Two-sided bounds on the π ionization energies of 1,4-dichlorobenzene

1,4-Dichlorobenzene, C₆H₄Cl₂, has the SMILES Clc1ccc(Cl)cc1, whose order numbers its heavy atoms. It is held planar, with these (y, z) in Å and their images under y → −y and z → −z: Cl1 (0, −3.11), C2 (0, −1.39), C3 (−1.21, −0.70). Hydrogens lie on the outer bisectors, with C–H = 1.09 Å. Ĥ is the Coulomb Hamiltonian of 10 π electrons (64 more are frozen) in 8 orbitals: π₁² π₂² π₃² π₄² π₅² of Hartree–Fock (RHF) in cc-pVDZ, and the 3 virtual π combinations closest to the STO-3G space. Its rounded integrals define a finite-basis problem, not the continuum one. Energies are in eV, with totals counted from E(RHF) = −1148.560 Eh. The Fock levels are π₁ −15.45 (17% each on C2 and C5), π₂ −14.10 (37% each on Cl1 and Cl6), π₃ −12.35 (36% each on Cl1 and Cl6), π₄ −9.91, π₅ −9.12 (23% each on C2 and C5), π₆ 5.54 (32% each on C2 and C5), π₇ 5.68 and π₈ 11.73. Percentages are uncertified weights of orbitals on atoms and, below, of vectors in excitations i → a of the RHF determinant (only the largest are listed).

ψ is the lowest of 320 ¹Ag states (in D₂h). Bound the vertical ionization energies I₁ ≤ I₂ ≤ …, counted within each symmetry, to ²B₂g, ²B₁g and ²B₃u states of C₆H₄Cl₂⁺ in the same orbitals, with trial spaces of up to n + 1 holes and n particles (1h, 2h1p, …) and sharp floors under higher levels. Bounds are rounded outwards. Widths are taken from the printed bounds; other table entries, intermediate steps and diagnostics use unrounded values.

As exceptions, the intervals for I + ε and comparisons between bounds come from the printed numbers. In the tables, the Ritz value θ₁ is an upper bound, and so is rounded up.

A converged Temple bound fixes ψ's energy at −1.8460. Counted from there, Ritz values θ_j are upper bounds on I_j. Let W be the Gram matrix of their residuals, with W₁₁ = σ₁². Let β_m be level m + 1, rounded down after an untimed diagonalization and proved by a Cholesky factorization, so that I_(m+1) ≥ β_m. If θ_m < β_m, the eigenvalues of the m×m matrix θ_j δ_jk − W_jk/√((β_m − θ_j)(β_m − θ_k)) are lower bounds on I₁ to I_m (Lehmann; Temple for m = 1).

²B₂g has 602 states, beginning with 91% π₅ hole, 87% π₂ hole, 39% π₃ π₅ → π₆ and 23% π₃ π₅ → π₆, and β₁ = 13.65, β₂ = 17.67 and β₃ = 18.73. The bare π₅ hole has θ = 9.116 + 1.846, and 26% of its variance is from 2h1p terms; its largest part is 13% π₄² π₅ → π₇². At 3h2p, θ₁ = 9.216, θ₂ = 13.801, W₁₁ = 2.956, W₂₂ = 5.062 and |W₁₂| = 0.6743. Temple gives I₁ ≥ 9.216 − 2.956/(13.65 − 9.216) ≈ 8.54. For m = 2 the diagonal is 9.216 − 2.956/8.454 = 8.87 and 13.801 − 5.062/3.869 = 12.49, and the coupling 0.6743/√(8.454×3.869) = 0.118, so I₁ ≥ 8.86 and I₂ ≥ 12.49.
space | size | ms | θ₁ | σ₁ | I₁ ≥ (m = 1) | I₁ ≥ (m = 2) | I₁ ≥ (m = 3) | I₂ without β₁
1h | 2 | 0.9 | 10.97 | 6.07 | −2.77 | −9.46 | – | [5.53, 15.95]
2h1p | 23 | 0.8 | 10.31 | 5.12 | 2.46 | 0.98 | – | [6.96, 15.28]
3h2p | 123 | 1 | 9.22 | 1.72 | 8.54 | 8.86 | −1428 | [12.49, 13.81]
4h3p | 327 | 6 | 9.17 | 1.11 | 8.89 | 9.01 | 9.03 | [13.19, 13.73]
5h4p | 517 | 18 | 9.1410 | 0.159 | 9.1353 | 9.1379 | 9.1382 | [13.639, 13.657]
6h5p | 590 | 23 | 9.1408 | 0.0953 | 9.1386 | 9.1396 | 9.1397 | [13.6481, 13.6563]
At 5h4p, m = 3 is 2.0 times as tight as Temple. At 3h2p, m = 3 is 2100 times looser than Temple.

²B₁g has 574 states, beginning with 90% π₄ hole, 42% π₃ π₅ → π₇, 39% π₃ π₄ → π₆ and 32% π₄ π₅ → π₈, and β₁ = 18.32, β₂ = 18.99 and β₃ = 19.68. The bare π₄ hole has θ = 9.905 + 1.846, and 30% of its variance is from 2h1p terms; its largest part is 8.9% π₁ π₄ π₅ → π₆ π₈. At 2h1p, Temple gives I₁ ≥ 10.962 − 4.877²/(18.32 − 10.962) ≈ 7.72.
space | size | ms | θ₁ | σ₁ | I₁ ≥ (m = 1) | I₁ ≥ (m = 2) | I₁ ≥ (m = 3)
1h | 1 | 1 | 11.76 | 5.89 | 6.46 | – | –
2h1p | 17 | 1 | 10.97 | 4.88 | 7.72 | – | –
3h2p | 113 | 2 | 10.01 | 1.62 | 9.68 | −598 | –
4h3p | 313 | 7 | 9.952 | 0.887 | 9.857 | 9.862 | 9.867
5h4p | 498 | 13 | 9.9348 | 0.0896 | 9.9338 | 9.9338 | 9.9339
6h5p | 566 | 18 | 9.9347 | 0.0157 | 9.9346 | 9.9346 | 9.9346
At 3h2p, m = 2 is 1800 times looser than Temple.

²B₃u has 602 states, beginning with 83% π₃ hole, 66% π₁ hole, 52% π₅² → π₆ and 39% π₄ π₅ → π₇, and β₁ = 14.16, β₂ = 15.07 and β₃ = 16.91. The bare π₃ hole has θ = 12.351 + 1.846, and 18% of its variance is from 2h1p terms; its largest part is 14% π₃ π₄ π₅ → π₆ π₇. At 3h2p, Temple gives I₁ ≥ 11.909 − 2.086²/(14.16 − 11.909) ≈ 9.97.
space | size | ms | θ₁ | σ₁ | I₁ ≥ (m = 1) | I₁ ≥ (m = 2) | I₁ ≥ (m = 3) | I₂ without β₁
1h | 2 | 1 | 14.20 | 6.61 | – | – | – | ≤ 17.30
2h1p | 23 | 0.8 | 13.31 | 5.58 | −22.91 | – | −54.86 | [−11.00, 15.73]
3h2p | 123 | 1 | 11.91 | 2.09 | 9.97 | 7.69 | −3.47 | [11.02, 14.33]
4h3p | 327 | 5 | 11.85 | 1.49 | 10.88 | 10.81 | 11.36 | [13.54, 14.22]
5h4p | 517 | 14 | 11.791 | 0.229 | 11.768 | 11.774 | 11.780 | [14.148, 14.170]
6h5p | 590 | 19 | 11.7905 | 0.167 | 11.7786 | 11.7818 | 11.7849 | [14.1601, 14.1686]
At 6h5p, m = 3 is 2.1 times as tight as Temple. At 3h2p, m = 3 is 7.9 times looser than Temple.

The best bounds, including those from β, compare with Koopmans' theorem (ε is the Fock level, as rounded) as follows, for the distinct tabulated levels enclosed to within 2 eV:
state | largest part | I | width/I | Koopmans' −ε | I + ε
1 ²B₂g | 91% π₅ hole | [9.1397, 9.1408] | 0.012% | 9.12 | [0.0197, 0.0208]
1 ²B₁g | 90% π₄ hole | [9.9346, 9.9347] | 0.0010% | 9.91 | [0.0246, 0.0247]
1 ²B₃u | 83% π₃ hole | [11.7849, 11.7905] | 0.048% | 12.35 | [−0.5651, −0.5595]
2 ²B₂g | 87% π₂ hole | [13.65, 13.6563] | 0.046% | 14.10 | [−0.4500, −0.4437]
2 ²B₃u | 66% π₁ hole | [14.1601, 14.1686] | 0.060% | 15.45 | [−1.2899, −1.2814]